Is the CCSD density matrix that of any state? Methylphosphine (CH₃PH₂) with C–H1 and C–H3 at 1.9 Å, (8e, 8o)

The model geometry is Cs, with these bond lengths in Å: C–P 1.86; C–H1, C–H3 1.10; C–H2 1.09; P–H4, P–H5 1.42. Angles: H2–C–P 114°, H1–C–P 109°, H4–P–C 97°. Dihedrals: H2–C–P–H4 −47°, H1–C–P–H4 75°, H3–C–P–H4 −169°. From there C–H1 and C–H3 are set to 1.9 Å, the pieces moving rigidly. H is the Coulomb Hamiltonian of 8 electrons in the 8 natural orbitals of a ¹A′ CASSCF/cc-pVDZ solution, with 9 inner orbitals (7 a′, 2 a″) kept full. This finite model is defined by its integrals in double precision, and its lower bounds say nothing about the continuum.

Orbitals (Cs labels; main atomic weights):
1 (a′): σ(C–P, C–H2); C 2s 45%, H2 1s 32%
2 (a′): σ(C–P); C 2p 50%, P 3p 33%
3 (a′): σ(C–H1, C–H3); H1/H3 1s 46%, C 2p 40%
4 (a″): σ(C–H1, C–H3); H1/H3 1s 54%, C 2p 44%
5 (a′): σ*(C–H1, C–H3); H1/H3 1s 53%, C 2p 31%
6 (a″): σ*(C–H1, C–H3); C 2p 54%, H1/H3 1s 46%
7 (a′): σ*(C–P); P 3p 42%, C 2p 33%
8 (a′): σ*(C–H2); H2 1s 52%, C 2p 24%

The determinant Φ with occupations |22220000⟩ lies at −381.2353 hartree. E is H's lowest singlet eigenvalue, in millihartree (mEh) from there, and −E will be called the correlation energy. Which positivity conditions do the CCSD moments break, and does that take the CCSD energy below E?

Energy bounds are rounded outwards (lower ones down, upper ones up), and the Hartree–Fock, MP2, CCSD and CCSD(T) energies towards E. The bounds' gaps, and the percentages that follow, come from the printed numbers.

⟨H⟩ is linear in the one- and two-electron density matrices (the moments), so its minimum under conditions that every state obeys is a lower bound, here certified in interval arithmetic. The minimizing moments are called the optimum. With annihilators a, occupations n = a†a and their total N, ⟨B†B⟩ ≥ 0 for any linear combination B of monomials aa (D), a†a† (Q) or a†a (G). For aaa (T1) or a†aa (T2), the three-electron terms cancel in ⟨B†B + BB†⟩ ≥ 0. The moments are spin-invariant, and obey the sum rules ⟨X(N − 8)⟩ = ⟨XS_z⟩ = 0 for X = 1 or a†a.

Full CI (924 ¹A′ functions) gives a state Ψ with the leading weights |22220000⟩ 0.826, |22111100⟩ 0.063, |22022000⟩ 0.030, |22200200⟩ 0.027, |22202000⟩ 0.015, |22002200⟩ 0.0054. Ψ proves E ≤ −153.702 and is numerically exact, so a lower bound's gap to that is its own slack. MP2, CCSD (iterated from the CISD amplitudes) and CCSD(T) are floating-point values for the same H, on the restricted Hartree–Fock solution that Φ relaxes to. Its HOMO–LUMO gap is 0.50 hartree. In mEh from Φ, it lies at −0.523, MP2 at −108.903, CCSD at −151.348 and CCSD(T) at −153.046.

The CCSD moments are symmetrized matrix elements between its left (Λ) and right states. They obey the sum rules and give its energy, but since the two states differ, squares need not be positive. Like the optima, they are uncertified. In this selection, n with no arrow counts both spins, and S is an orbital's spin.
rounded mean of | Ψ | CCSD | DQG+T1+T2 | DQG
n₁ | 1.980 | 1.981 | 1.979 | 1.968
n₂ | 1.972 | 1.973 | 1.971 | 1.964
n₃ | 1.848 | 1.850 | 1.846 | 1.837
n₄ | 1.831 | 1.839 | 1.830 | 1.823
n₅ | 0.174 | 0.168 | 0.175 | 0.187
n₆ | 0.148 | 0.144 | 0.149 | 0.156
n₇ | 0.026 | 0.025 | 0.027 | 0.034
n₈ | 0.021 | 0.021 | 0.022 | 0.030
a†₅↑a†₅↓a₃↓a₃↑ | −0.174 | −0.175 | −0.176 | −0.183
a†₆↑a†₆↓a₄↓a₄↑ | −0.168 | −0.167 | −0.169 | −0.173
a†₅↑a†₅↓a₄↓a₄↑ | −0.117 | −0.110 | −0.114 | −0.113
S₃·S₄ | −0.048 | −0.051 | −0.049 | −0.055
S₅·S₆ | −0.048 | −0.051 | −0.049 | −0.054

An eigenvalue is the least value of a condition's mean square over B with coefficients of norm 1. For the CCSD moments:
condition | eigenvalue | its operator B
D | −0.0010 | 0.95 a₆↓a₆↑ − 0.26 a₅↓a₅↑ + 0.15 a₄↓a₄↑ + …
Q | −0.00098 | 0.94 a†₃↑a†₃↓ − 0.29 a†₄↑a†₄↓ + 0.15 a†₅↑a†₅↓ + …
G | −0.0012 | 0.86 a†₃↑a₆↓ − 0.45 a†₄↑a₅↓ + 0.18 a†₅↑a₄↓ − 0.13 a†₆↑a₃↓ + …
T1 | above −10⁻⁵ | –
T2 | −0.0020 | 0.45 n₆↓a₄↑ + 0.43 n₆↑a₄↑ − 0.25 a†₄↓a₆↓a₆↑ − 0.25 a†₅↓a₆↓a₃↑ − 0.23 a†₅↑a₆↑a₃↑ + …

CCSD violates D, for example on orbitals 4 [σ(C–H1, C–H3)] and 5, 6 [σ*(C–H1, C–H3)]. Take B₁ = a₄↓a₄↑, B₂ = a₅↓a₅↑ and B₃ = a₆↓a₆↑.
rounded mean of | Ψ | CCSD
B₁†B₁ = n₄↑n₄↓ | 0.8806 | 0.8826
B₂†B₂ = n₅↑n₅↓ | 0.0522 | 0.0473
B₃†B₃ = n₆↑n₆↓ | 0.0389 | 0.0353
B₁†B₂ = a†₄↑a†₄↓a₅↓a₅↑ | −0.1171 | −0.1101
B₁†B₃ = a†₄↑a†₄↓a₆↓a₆↑ | −0.1676 | −0.1667
B₂†B₃ = a†₅↑a†₅↓a₆↓a₆↑ | 0.0316 | 0.0333
For B = B₁ − 3B₂ + 7B₃, the last column gives ⟨B†B⟩ = 0.8826 + 9×0.0473 + 49×0.0353 + 6×0.1101 − 14×0.1667 − 42×0.0333 = −0.0338, against 0.2855 in Ψ.

CCSD violates Q, for example on orbitals 3, 4 [σ(C–H1, C–H3)] and 5 [σ*(C–H1, C–H3)]. Take B₁ = a†₅↑a†₅↓, B₂ = a†₄↑a†₄↓ and B₃ = a†₃↑a†₃↓.
rounded mean of | Ψ | CCSD
B₁†B₁ = (1−n₅↑)(1−n₅↓) = 1 − n₅↑ − n₅↓ + n₅↑n₅↓ | 0.8782 | 0.8795
B₂†B₂ = (1−n₄↑)(1−n₄↓) = 1 − n₄↑ − n₄↓ + n₄↑n₄↓ | 0.0496 | 0.0438
B₃†B₃ = (1−n₃↑)(1−n₃↓) = 1 − n₃↑ − n₃↓ + n₃↑n₃↓ | 0.0410 | 0.0383
B₁†B₂ = a₅↓a₅↑a†₄↑a†₄↓ = a†₄↑a†₄↓a₅↓a₅↑ | −0.1171 | −0.1101
B₁†B₃ = a₅↓a₅↑a†₃↑a†₃↓ = a†₃↑a†₃↓a₅↓a₅↑ | −0.1742 | −0.1749
B₂†B₃ = a₄↓a₄↑a†₃↑a†₃↓ = a†₃↑a†₃↓a₄↓a₄↑ | 0.0318 | 0.0334
For B = B₁ − 2B₂ + 6B₃, the last column gives ⟨B†B⟩ = 0.8795 + 4×0.0438 + 36×0.0383 + 4×0.1101 − 12×0.1749 − 24×0.0334 = −0.0265, against 0.1674 in Ψ.

CCSD violates G, for example on orbitals 3, 4 [σ(C–H1, C–H3)] and 5, 6 [σ*(C–H1, C–H3)]. Take B₁ = a†₆↑a₃↓, B₂ = a†₅↑a₄↓ and B₃ = a†₃↑a₆↓.
rounded mean of | Ψ | CCSD
B₁†B₁ = n₃↓(1−n₆↑) = n₃↓ − n₃↓n₆↑ | 0.8765 | 0.8741
B₂†B₂ = n₄↓(1−n₅↑) = n₄↓ − n₄↓n₅↑ | 0.8660 | 0.8658
B₃†B₃ = (1−n₃↑)n₆↓ = n₆↓ − n₃↑n₆↓ | 0.0263 | 0.0213
B₁†B₂ = a†₃↓a₆↑a†₅↑a₄↓ = −a†₃↓a†₅↑a₆↑a₄↓ | −0.0234 | −0.0240
B₁†B₃ = a†₃↓a₆↑a†₃↑a₆↓ = −a†₃↑a†₃↓a₆↓a₆↑ | 0.0664 | 0.0682
B₂†B₃ = a†₄↓a₅↑a†₃↑a₆↓ = −a†₃↑a†₄↓a₆↓a₅↑ | −0.1264 | −0.1230
For B = B₁ − 2B₂ − 13B₃, the last column gives ⟨B†B⟩ = 0.8741 + 4×0.8658 + 169×0.0213 + 4×0.0240 − 26×0.0682 − 52×0.1230 = −0.1362, against 0.5796 in Ψ.

The lower bounds L are:
conditions | L | gap over −E | seconds
DQ | −736.277 | 379% | 0.1
DQG | −173.515 | 13% | 0.2
DQG+T1 | −159.770 | 3.9% | 0.5
DQG+T1+T2 | −154.489 | 0.51% | 3.8
Each comes with an identity ⟨H⟩ − L = a sum of squares, which holds for any moments that obey the sum rules. Split by condition, the certificates found give, in mEh:
certificate | moments | D | Q | G | T1 | T2 | rounding | ⟨H⟩ − L
DQ | Ψ | 257.583 | 324.992 | – | – | – | 0.000 | 582.575
DQ | CCSD | 259.188 | 325.741 | – | – | – | 0.000 | 584.929
DQG | Ψ | 2.814 | 3.563 | 13.436 | – | – | 0.000 | 19.813
DQG | CCSD | 2.558 | 3.404 | 16.205 | – | – | 0.000 | 22.167
DQG+T1 | Ψ | 0.248 | 0.276 | 2.238 | 3.305 | – | 0.001 | 6.068
DQG+T1 | CCSD | 0.151 | 0.073 | 4.702 | 3.496 | – | 0.000 | 8.422
DQG+T1+T2 | Ψ | 0.009 | 0.042 | 0.252 | 0.018 | 0.465 | 0.001 | 0.787
DQG+T1+T2 | CCSD | 0.040 | 0.036 | 1.411 | 0.032 | 1.621 | 0.001 | 3.141

CCSD is at least 2.354 mEh above E (about 1.5% of −E), although no state has its moments. CCSD(T) is at least 0.656 mEh above E (about 0.43% of −E). MP2 is at least 44.799 mEh above E (about 29% of −E).